Moment hierarchy for a compass–Heisenberg-type model on the ruby lattice, K = (1, 1), J = 1

Spins 1/2 with Pauli matrices σ = (X, Y, Z) sit on the infinite ruby lattice (3.4.6.4). Its 2D cell has six sites (A1 to A6), and A4(1,0) is A4 shifted by (1,0) cells. Each cell's twelve bonds form two symmetry classes:
class 1, K₁ = 1: x-bonds A1–A2, A1–A6, A2–A6, A3–A4, A3–A5, A4–A5 (making triangles)
class 2, K₂ = 1: y-bonds A1–A3, A2–A4(1,0), A5–A6(0,−1); z-bonds A1–A4(0,1), A2–A5, A3–A6(−1,0) (making hexagons)
H = Σ K σᵞᵢσᵞⱼ + J Σ σᵢ·σⱼ counts each bond once, with J = 1. Here γ is the bond's own axis. Bound the ground-state energy per site, e.

Bounds and proved ranges are rounded outwards (lower ends down, upper ends up). Gaps and percentages come from the printed numbers.

Let k₁, k₂ be the means of ⟨σᵞσᵞ⟩ over each class and c₁, c₂ those of ⟨σ·σ⟩ over each class. Then e = k₁ + k₂ + c₁ + c₂. A symmetry that permutes the bonds' axes permutes X, Y and Z with them, by a rotation that includes time reversal if the permutation is odd. One bond is diagonal in Bell states, with levels −4, 0, 2, 2. Term by term, e ≥ −2 × 4 = −8.0000.

Any state bounds e from above. These repeat a unit along the given cell vectors, perhaps with commuting or disjoint gates on top, so that interval arithmetic can evaluate them on the infinite lattice.
optimized unit | repeated by | e ≤
18 unentangled spins | (1,1) (1,−2) | −2 + 10⁻⁶
18 spins with 36 commuting gates exp(−iθSᶻSᶻ), one a bond, in local axes | (1,1) (1,−2) | −2.7850
one 15-site and one 3-site cluster | (1,1) (1,−2) | −2.6417
one 15-site and one 3-site cluster joined by three 4-site and two 3-site gates | (1,1) (1,−2) | −2.8929

The matrix ⟨P†Q⟩ over any list of operators is positive semidefinite in every state. A ground state averaged over symmetries keeps its energy, so entries can be equated under translations and 12 point operations, and many vanish or coincide by spin symmetries and time reversal. Optimizing over the remaining entries, or moments, is a semidefinite program, whose dual certificate is verified in interval arithmetic. The list is centred on A1, with 1 included, and reach is the sum of an operator's sites' distances from the centre, in bonds. For example, with A1, A2, A3, A4(0,1) as sites 0 to 3, the matrix's real part includes
P \ Q | X₀ | X₁ | X₂ | iZ₀Y₂ | iZ₀Y₃
X₀ | 1 | k₁ | ⟨X₀X₂⟩ | k₂ | ⟨Y₀Y₃⟩
X₁ | k₁ | 1 | ⟨X₁X₂⟩ | 0 | 0
X₂ | ⟨X₀X₂⟩ | ⟨X₁X₂⟩ | 1 | −⟨Y₀Y₃⟩ | 0
iZ₀Y₂ | k₂ | 0 | −⟨Y₀Y₃⟩ | 1 | ⟨Y₂Y₃⟩
iZ₀Y₃ | ⟨Y₀Y₃⟩ | 0 | 0 | ⟨Y₂Y₃⟩ | 1

rung | operators added (how many) | moments | e ≥ | relative gap to −2.8929 | uncertified k₁, k₂, c₁, c₂ | seconds
1 | X, Y, Z to reach 1 (15); H's own bond strings to reach 1 (12) | 12 | −3.6435 | 26% | −0.32, −0.59, −0.96, −1.78 | <0.1
2 | X, Y, Z to reach 3 (75); H's own bond strings to reach 3 (45) | 257 | −3.6435 | 26% | −0.32, −0.59, −0.96, −1.78 | <0.1
3 | other Pauli strings on bonds to reach 2 (30) | 269 | −3.3709 | 17% | −0.31, −0.55, −0.90, −1.62 | 0.1
4 | products of spins two steps apart to reach 2 (117) | 817 | −3.3228 | 15% | −0.29, −0.56, −0.84, −1.64 | 0.5
5 | three-spin products to reach 2 (162) | 1316 | −3.2997 | 14% | −0.27, −0.57, −0.79, −1.67 | 2
6 | H's own bond strings to reach 4 (54); other Pauli strings on bonds to reach 6 (228); products of spins two steps apart to reach 3 (171); three-spin products to reach 4 (594) | 6602 | −3.1852 | 10% | −0.25, −0.56, −0.75, −1.62 | 55
Three-spin products live on connected triples.

Starting from rung 5's −3.2997, each group of operators is either dropped or extended by one shell, and the extensions' gains were used to choose rung 6:
operators | e ≥ if dropped | next reach (how many) | moments | e ≥ if extended
X, Y, Z | −3.3439 | 4 (123) | 2269 | −3.2835
H's own bond strings | −3.3052 | 4 (54) | 1426 | −3.2967
other Pauli strings on bonds | −3.3245 | 3 (90) | 1528 | −3.2568
products of spins two steps apart | −3.3430 | 3 (171) | 1609 | −3.2913
three-spin products | −3.3228 | 3 (432) | 2116 | −3.2140
Dropping X, Y, Z costs most, 0.0442 or 11% of that rung's gap. Of the extensions that were run, that of three-spin products gains most, 0.0857 or 21% of that rung's gap.

Rung 6 raises the −8.0000 found by hand to −3.1852, with a separate certificate that isn't printed. So −3.1852 ≤ e ≤ −2.8929, which is 0.8929 to 1.1852 below the unentangled state's −2. Diagonalizing 12 sites with periods (1,0) (1,−2) gives an uncertified −2.9984. Minimizing and maximizing a mean under rung 5 and e ≤ −2.8929 bounds it too.
symmetry-averaged mean | rung 6, uncertified | best trial state | proved range
k₁ | −0.254 | −0.214 | −0.334 to −0.008
k₂ | −0.557 | −0.545 | −0.675 to −0.312
c₁ | −0.751 | −0.685 | not run
c₂ | −1.623 | −1.448 | −1.866 to −1.086

At other values of J, rung 5 and a state with commuting gates, its repeating unit and angles chosen afresh for each row, give these bounds, beside the rung's uncertified means:
J | e ≥ | e ≤ | relative gap | k₁ | k₂ | c₁ | c₂
0.25 | −1.4615 | −1.2477 | 17% | −0.28 | −0.58 | −0.79 | −1.64
0.5 | −2.0715 | −1.7585 | 18% | −0.27 | −0.57 | −0.79 | −1.66
0.75 | −2.6850 | −2.2714 | 18% | −0.27 | −0.57 | −0.79 | −1.66
1.25 | −3.9151 | −3.2991 | 19% | −0.27 | −0.57 | −0.79 | −1.67
1.5 | −4.5310 | −3.8134 | 19% | −0.27 | −0.57 | −0.79 | −1.67
2 | −5.7633 | −4.8425 | 19% | −0.27 | −0.57 | −0.79 | −1.67